The electron repulsion of trans-nitrous acid from density matrices under an energy cap

trans-Nitrous acid, HONO, is a chain H–O–N–O′ with dihedral angle τ (0° is cis), with z pointing from O to N and H in the yz plane on the +y side. It has O–H = 0.97 Å, O–N = 1.40 Å, O′–N = 1.17 Å, ∠HON = 103°, ∠O′NO = 111° and τ = 180°. Ĥ is the Coulomb Hamiltonian of 8 electrons (16 more are frozen) in 8 orbitals: 1a″² 9a′² 2a″² 10a′² of Hartree–Fock (RHF) in cc-pVDZ, and the 4 virtual combinations closest to the STO-3G space. Its rounded integrals define a finite-basis problem, not the continuum one. Energies are in mEh, with totals counted from E(RHF) = −204.658 Eh. The Fock levels are 1a″ −681 (40% on N), 9a′ −615 (47% on O), 2a″ −519 (67% on O), 10a′ −451 (46% on O′), 3a″ 158 (57% on N), 11a′ 431 (50% on N), 12a′ 521 (58% on H) and 13a′ 799 (52% on N). Percentages are uncertified weights of orbitals on atoms and, below, of vectors in excitations i → a of the RHF determinant (only the largest are listed).

ψ is the lowest of 900 ¹A′ states (in Cs), and A is the electron repulsion, Σ1/r_ij over pairs of the 8 active electrons (in Eh). Operators are projected on these states. Enclose ⟨A⟩ in ψ by semidefinite programs over the 583 elements of the one- and two-electron density matrices, given the electron number N, the spin S and an upper bound U on the energy. Bounds are rounded outwards. Widths are taken from the printed bounds; other table entries, intermediate steps and diagnostics use unrounded values.

On the ¹A′ states, verified factorizations give A₋ = 10.6 ≤ A ≤ A₊ = 16.48. Every state has ⟨O†O⟩ ≥ 0 for O ~ aa (D), a†a† (Q) and a†a (G), and ⟨O†O + OO†⟩ ≥ 0 for aaa (T1) and a†aa (T2). For O ~ a†a that keep its spin and spatial symmetry, the eigenstate ψ also obeys 13 Brillouin equations ⟨[Ĥ, O]⟩ = 0 (B) and, being the lowest, stability, ⟨[O†, [Ĥ, O]]⟩ ≥ 0 (St). So ⟨A⟩ lies between the extremes of A over all density matrices that pass these tests and have ⟨Ĥ⟩ ≤ U; no gap is needed. With U = −71.49, from full CI, verified dual solutions give these intervals, whose widths are in units of 0.0994, the distance from RHF's 11.8423 to the uncertified true 11.7429:
conditions | largest block | seconds | energy ≥ | ⟨A⟩ | width
D and occupations ≤ 2 | 21 | 0.40 | −3700 | [6.52, 12.18] | 57
DQ | 21 | 0.50 | −1214 | [8.46, 12.04] | 36
DQG | 34 | 1.5 | −82 | [11.59, 11.84] | 2.5
DQG + B | 34 | 1.4 | −82 | [11.670, 11.767] | 0.98
DQG + T1 + T2 | 260 | 69 | −71.93 | [11.717, 11.766] | 0.49
DQG + T1 + T2 + B | 260 | 68 | −71.93 | [11.733, 11.750] | 0.17

B removes 61% of the DQG width. It cannot raise the energy bound, since the relaxed set is closed under orbital rotations. T1 and T2 take the distance from that bound to U from 10.51 to 0.44, for which a square-root law predicts a width of 0.25×√(0.44/10.51) ≈ 0.051; it is 0.049. Keeping occupations between 0 and 2, DQG + B gives [11.64, 11.77] without D, [11.62, 11.78] without Q and [8.46, 11.84] without G.

On states of this N and S, with the squares O†O sorted by O's spin, the DQG certificates read, with rounded multipliers, A − 11.59 ⪰ 0.00590(U − Ĥ) + squares, whose mean in ψ includes 60% from singlet G, 15% from triplet G and 11% from singlet Q; and 11.84 − A ⪰ 0.00567(U − Ĥ) + squares, whose mean in ψ includes 55% from singlet G, 20% from triplet G and 9.9% from singlet D. DQG's extreme one-electron density matrices (uncertified) differ most in:
element | at the minimum | in ψ | at the maximum
9a′–12a′ | −0.128 | 0.005 | 0.124
10a′–11a′ | 0.036 | 0.058 | 0.125
10a′–12a′ | −0.006 | 0.019 | 0.053
9a′–11a′ | 0.061 | 0.027 | 0.014
The minimum has |⟨[Ĥ, O]⟩| = 230 for the rotation of 9a′ into 12a′, and a violated doublet T2 condition, led by a†(10a′) a(9a′) a(3a″). The maximum has |⟨[Ĥ, O]⟩| = 220 for the rotation of 9a′ into 12a′, and a violated doublet T2 condition, led by a†(10a′) a(9a′) a(3a″).

Looser caps give these intervals, beside the extremes over genuine states under the same cap:
cap U | all ¹A′ states (uncertified) | DQG | DQG + B | DQG + B + St
none | – | [10.58, 16.49] | [10.72, 16.45] | [10.93, 13.33]
0 (RHF) | [11.43, 12.05] | [11.37, 12.06] | [11.55, 11.87] | [11.55, 11.87]
−68.5 (CISD) | [11.68, 11.80] | [11.58, 11.86] | [11.66, 11.78] | [11.66, 11.78]
−71.49 (full CI) | [11.7392, 11.7466] | [11.59, 11.84] | [11.670, 11.767] | [11.670, 11.767]

Under the RHF cap, DQG + B gives a narrower interval than perfect knowledge of which density matrices belong to states would. With no cap, B and St leave 41% of DQG's interval, and B alone 97%. The RHF value, 11.8423, is first excluded by DQG, and DQG + T1 + T2 + B proves that correlation in this space lowers ⟨A⟩ by 0.092 to 0.110 Eh.